Five strictly correlated electrons in a dome-shaped cloud

In continuous three-dimensional space, five electrons have a density ρ ∝ (1 − r²/4)³ for r < 2. Pairs at distance d repel with w = 1/d. V is the least mean repulsion of any plan, a joint distribution of the 5 positions with density ρ.

Bounds on V and on integrals are rounded outwards (lower ones down, upper ones up), and percentages come from the printed numbers unless stated otherwise. The tangent's constant term is rounded down.

For a closed-form bound, project each position stereographically to a unit vector X in four dimensions, with r = 0.98 on the equator. Then 1/d = cc′/|X − X′| for c² = 1.96/(0.9604 + r²). By its tangent in |X − X′|² near 1.6², 1/|X − X′| is at least 0.6933 + 0.2441 X·X′. The pair sums are squares of Σc and ΣcX less self-terms, and a mean square is at least the squared mean. With ∫ρc ≥ 5.098, ∫ρc² ≤ 5.346 and |∫ρcX| ≥ 0.54, this gives V ≥ ½[0.6933(5.098² − 5.346) + 0.2441(0.54² − 5.346)] ≥ 6.53.

Upper bounds. The mean number N(r) within r is 1, 2, … at r = 0.669, 0.890, 1.08, 1.30. Cut ρ into 2000 thin shells of equal weight, deal them into 400 equally likely configurations, optimize each one's angles and rotate it at random. Placing electrons at N(r) = t, 1 + t, 2 + t, … for 0 < t < 1 gives V ≤ 6.6486, the zigzag t, 2 − t, 2 + t, 4 − t, 4 + t gives 6.6058, and annealing the deal gives 6.5963 (5 s).

Lower bounds. Suppose w ≥ g = u(r) + u(r′) + Σ_{l≤L} K_l(r, r′) P_l(cos θ) at all radii and mutual angles θ, where each kernel K_l is positive semidefinite. Summed over all pairs and self-pairs, its term is a sum of squared multipole moments, which average at least those of ρ (zero for l > 0). So V ≥ 4∫ρu + ½∬ρρK₀ − ½Σ∫ρK_l(r, r). A semidefinite program finds g in 16 radial splines, and interval arithmetic checks it everywhere, lowering it slightly where needed. Gaps to the best plan are relative to its repulsion:
L | unknowns | V ≥ | gap | time | g at r = r′ = 0.99
0 | 136 | 5.3384 | 19% | 5 s | 0.505
1 | 272 | 6.5451 | 0.78% | 6 s | 0.703 + 0.255 cos θ
2 | 408 | 6.5919 | 0.067% | 5 s | 0.749 + 0.319 cos θ + 0.075 P₂
3 | 544 | no gain | 0.067% | 6 s | 0.749 + 0.320 cos θ + 0.076 P₂
4 | 680 | no gain | 0.067% | 8 s | 0.749 + 0.320 cos θ + 0.076 P₂
Terms of g under 0.0005 in size are left out.

So 6.5919 ≤ V ≤ 6.5963. What follows is uncertified. In the best plan, multipole fluctuations account for 21% of the unrounded gap (l = 2) and 3% (l = 3). The rest is any other l, w − g on the plan's pairs, and discretization.

The bound's derivative approximates the Kantorovich potential v = δV/δρ; a trap −v would balance the repulsion. The last three columns are averages over the best plan, for an electron at r and for the count within r:
r | N(r) | ρ | v − v(1.6) | r² × outward force | distance to nearest neighbour | count's variance
0.37 | 0.20 | 0.88 | 1.67 | 0.15 | 1.2 | 0.16
0.55 | 0.59 | 0.77 | 1.43 | 0.42 | 1.2 | 0.24
0.69 | 1.08 | 0.67 | 1.23 | 0.70 | 1.2 | 0.15
0.8 | 1.56 | 0.58 | 1.07 | 0.95 | 1.2 | 0.28
0.9 | 2.05 | 0.50 | 0.916 | 1.18 | 1.3 | 0.49
0.99 | 2.51 | 0.42 | 0.783 | 1.42 | 1.2 | 0.48
1.1 | 3.08 | 0.33 | 0.624 | 1.74 | 1.2 | 0.24
1.2 | 3.57 | 0.26 | 0.484 | 2.00 | 1.3 | 0.25
1.3 | 4.00 | 0.19 | 0.351 | 2.21 | 1.4 | 0.03
1.4 | 4.36 | 0.13 | 0.226 | 2.41 | 1.4 | 0.23
1.6 | 4.83 | 0.046 | 0 | 2.72 | 1.4 | 0.14

How closely the rounded series for g follow w at r = r′ = 0.99:
θ | w | L = 1 | L = 2 | L = 4
15° | 3.869 | 0.949 | 1.125 | 1.126
30° | 1.951 | 0.924 | 1.072 | 1.074
45° | 1.320 | 0.883 | 0.993 | 0.994
60° | 1.010 | 0.831 | 0.899 | 0.900
75° | 0.830 | 0.769 | 0.802 | 0.801
90° | 0.714 | 0.703 | 0.712 | 0.711
105° | 0.637 | 0.637 | 0.636 | 0.636
120° | 0.583 | 0.576 | 0.580 | 0.580
150° | 0.523 | 0.482 | 0.520 | 0.519
180° | 0.505 | 0.448 | 0.505 | 0.505

Each program's dual is a relaxed pair distribution. In any plan 5 + 2⟨Σ_{i<j} P_l(cos θ)⟩ is a mean square, but these distributions need to keep it nonnegative only for l ≤ L:
l | L = 1 | L = 2 | L = 4 | plan
1 | 0.1 | 0.1 | 0.1 | 0.1
2 | −2.8 | 0.3 | 0.3 | 0.5
3 | 11 | 5 | 5 | 7
4 | 8 | 11 | 11 | 8
5 | −0.7 | −0.2 | −0.006 | 3
6 | 5 | 6 | 6 | 5

Some of the plan's configurations, as radii and angles from the outermost, with their repulsion before rounding:
1.7 at 0°, 1.1 at 126°, 1.0 at 109°, 1.0 at 109°, 0.30 at 23°: repulsion 6.37
1.5 at 0°, 1.2 at 154°, 0.95 at 99°, 0.88 at 94°, 0.43 at 69°: repulsion 6.57
1.5 at 0°, 1.2 at 144°, 1.0 at 110°, 0.70 at 85°, 0.52 at 74°: repulsion 6.59
1.4 at 0°, 1.1 at 127°, 1.1 at 122°, 0.61 at 82°, 0.58 at 81°: repulsion 6.66
1.4 at 0°, 1.2 at 165°, 0.93 at 97°, 0.67 at 85°, 0.64 at 84°: repulsion 6.66